Concavity in a coupling for two bosons and an impurity on a pentagon

The bonds ⟨ij⟩ are 1–2, 1–5, 2–3, 3–4, 4–5. Two bosons hop with amplitude −t and an impurity with −t′. Two bosons on one site have energy U, and each boson on the impurity's site adds V. Bound the lowest eigenvalue E(V) over the whole range given, and at its midpoint the ground-state mean O of dH/dV, which is the number of bosons on the impurity's site.
  (a) t = 1; t′ = 4; U = −8; −3 ≤ V ≤ −1
  (b) t = 1; t′ = 4; U = 8; −4 ≤ V ≤ 0
  (c) t = 2; t′ = 1; U = 12; −7 ≤ V ≤ −1

Bounds are rounded outwards (lower ones down, upper ones up). Percentages come from the rounded numbers as printed.

(a) Let ψ depend on the particles' sites, in the order named. No off-diagonal element is positive, so by Perron–Frobenius some ground state is nonnegative and has every symmetry. Up to the site permutations (1 2 3 4 5) and (1 2)(3 5), and exchanging the bosons, the amplitudes (with their weights) are ψ₁ on [1,1,1] (5), ψ₂ on [1,1,2] (10), ψ₃ on [1,1,3] (10), ψ₄ on [1,2,1] (20), ψ₅ on [1,2,3] (20), ψ₆ on [1,2,4] (10), ψ₇ on [1,3,1] (20), ψ₈ on [1,3,2] (10), ψ₉ on [1,3,4] (20). The weight w counts the configurations that share an amplitude. H is symmetric for the squared norm Σ wψ², and ⟨H⟩ = Σ wψ(Hψ)/Σ wψ². On the amplitudes, H acts as
  (Hψ)₁ = (−8 + 2V)ψ₁ − 8ψ₂ − 4ψ₄
  (Hψ)₂ = −4ψ₁ − 8ψ₂ − 4ψ₃ − 2ψ₄ − 2ψ₅
  (Hψ)₃ = −4ψ₂ − 12ψ₃ − 2ψ₅ − 2ψ₆
  (Hψ)₄ = −ψ₁ − ψ₂ + (−4 + V)ψ₄ − 4ψ₅ − ψ₇ − ψ₈
  (Hψ)₅ = −ψ₂ − ψ₃ − 4ψ₄ − 4ψ₆ − ψ₇ − ψ₉
  (Hψ)₆ = −2ψ₃ − 8ψ₅ − 2ψ₉
  (Hψ)₇ = −ψ₄ − ψ₅ + (−1 + V)ψ₇ − 4ψ₈ − 5ψ₉
  (Hψ)₈ = −2ψ₄ − 8ψ₇ − 2ψ₉
  (Hψ)₉ = −ψ₅ − ψ₆ − 5ψ₇ − ψ₈ − 4ψ₉

For any positive ψ, the lowest level is a weighted average of the entry-by-entry ratios Hψ/ψ, as the overlap of ψ with that nonnegative ground state shows. So the least ratio is a lower bound (Barta). Barta's bound at the two ends:
  at V = −3, ψ = (51, 28, 19, 9, 6, 5, 3, 3, 2) gives Hψ = (−974, −534, −362, −172, −108, −90, −49, −46, −37) and E ≥ −172/9 ≥ −19.12
  at V = −1, ψ = (40, 33, 30, 9, 8, 8, 3, 3, 3) gives Hψ = (−700, −578, −524, −156, −137, −130, −50, −48, −46) and E ≥ −578/33 ≥ −17.52
A minimum of linear functions is concave, so in between E lies above the chord through these bounds: E ≥ −16.72 + 0.8V.

The trial state (15, 10, 8, 3, 2, 2, 1, 1, 1) gives
  E ≤ [−15900 − 18200 − 11520 − 2820 − 1600 − 680 − 300 − 160 − 280 + (2250 + 180 + 20)V]/(1125 + 1000 + 640 + 180 + 80 + 40 + 20 + 10 + 20) = (−51460 + 2450V)/3115,
so −18.320 ≤ E(−2) ≤ −18.09. The midpoint's ground state is a trial state at both ends, so E(midpoint ± s) ≤ E(midpoint) ± sO. Thus (−17.52 + 18.09) ≤ O ≤ (−18.09 + 19.12), or 0.570 ≤ O ≤ 1.030. Numerically (uncertified) E(−2) ≈ −18.113 and O ≈ 0.793, so the range is 58% of |O|.

(b) Now
  (Hψ)₁ = (8 + 2V)ψ₁ − 8ψ₂ − 4ψ₄
  (Hψ)₂ = −4ψ₁ + 8ψ₂ − 4ψ₃ − 2ψ₄ − 2ψ₅
  (Hψ)₃ = −4ψ₂ + 4ψ₃ − 2ψ₅ − 2ψ₆
  (Hψ)₄ = −ψ₁ − ψ₂ + (−4 + V)ψ₄ − 4ψ₅ − ψ₇ − ψ₈
  (Hψ)₅ = −ψ₂ − ψ₃ − 4ψ₄ − 4ψ₆ − ψ₇ − ψ₉
  (Hψ)₆ = −2ψ₃ − 8ψ₅ − 2ψ₉
  (Hψ)₇ = −ψ₄ − ψ₅ + (−1 + V)ψ₇ − 4ψ₈ − 5ψ₉
  (Hψ)₈ = −2ψ₄ − 8ψ₇ − 2ψ₉
  (Hψ)₉ = −ψ₅ − ψ₆ − 5ψ₇ − ψ₈ − 4ψ₉

Barta's bound at the two ends:
  at V = −4, ψ = (23, 14, 10, 48, 31, 26, 55, 46, 40) gives Hψ = (−304, −178, −130, −646, −415, −348, −738, −616, −538) and E ≥ −323/24 ≥ −13.46
  at V = 0, ψ = (14, 14, 14, 40, 40, 40, 55, 55, 55) gives Hψ = (−160, −160, −160, −458, −458, −458, −630, −630, −630) and E ≥ −126/11 ≥ −11.46
The chord gives E ≥ −11.46 + 0.5V.

The trial state (4, 3, 3, 11, 9, 8, 14, 13, 12) gives
  E ≤ [−720 − 1320 − 1020 − 25080 − 19440 − 8160 − 40880 − 20540 − 35520 + (160 + 2420 + 3920)V]/(80 + 90 + 90 + 2420 + 1620 + 640 + 3920 + 1690 + 2880) = (−152680 + 6500V)/13430,
so −12.460 ≤ E(−2) ≤ −12.33. The ends then give (−11.46 + 12.33)/2 ≤ O ≤ (−12.33 + 13.46)/2, or 0.435 ≤ O ≤ 0.565. Numerically E(−2) ≈ −12.341 and O ≈ 0.489, so the range is 27% of |O|.

(c) Now
  (Hψ)₁ = (12 + 2V)ψ₁ − 2ψ₂ − 8ψ₄
  (Hψ)₂ = −ψ₁ + 12ψ₂ − ψ₃ − 4ψ₄ − 4ψ₅
  (Hψ)₃ = −ψ₂ + 11ψ₃ − 4ψ₅ − 4ψ₆
  (Hψ)₄ = −2ψ₁ − 2ψ₂ + (−1 + V)ψ₄ − ψ₅ − 2ψ₇ − 2ψ₈
  (Hψ)₅ = −2ψ₂ − 2ψ₃ − ψ₄ − ψ₆ − 2ψ₇ − 2ψ₉
  (Hψ)₆ = −4ψ₃ − 2ψ₅ − 4ψ₉
  (Hψ)₇ = −2ψ₄ − 2ψ₅ + (−2 + V)ψ₇ − ψ₈ − 3ψ₉
  (Hψ)₈ = −4ψ₄ − 2ψ₇ − 4ψ₉
  (Hψ)₉ = −2ψ₅ − 2ψ₆ − 3ψ₇ − 2ψ₈ − ψ₉

Barta's bound at the two ends:
  at V = −7, ψ = (42, 14, 6, 57, 20, 12, 57, 33, 24) gives Hψ = (−568, −188, −76, −768, −271, −160, −772, −438, −325) and E ≥ −13.55
  at V = −1, ψ = (21, 18, 17, 46, 40, 38, 59, 54, 52) gives Hψ = (−194, −166, −143, −436, −376, −356, −559, −510, −493) and E ≥ −493/52 ≥ −9.49
The chord gives E ≥ −8.818 + 0.676V, with its left end kept and its slope rounded down.

The trial state (7, 4, 2, 13, 7, 5, 15, 11, 9) gives
  E ≤ [−980 − 1640 − 600 − 24440 − 10920 − 2900 − 32400 − 12980 − 18000 + (490 + 3380 + 4500)V]/(245 + 160 + 40 + 3380 + 980 + 250 + 4500 + 1210 + 1620) = (−104860 + 8370V)/12385,
so −11.522 ≤ E(−4) ≤ −11.16. The ends then give (−9.49 + 11.16)/3 ≤ O ≤ (−11.16 + 13.55)/3, or 0.556 ≤ O ≤ 0.797. Numerically E(−4) ≈ −11.176 and O ≈ 0.683, so the range is 35% of |O|.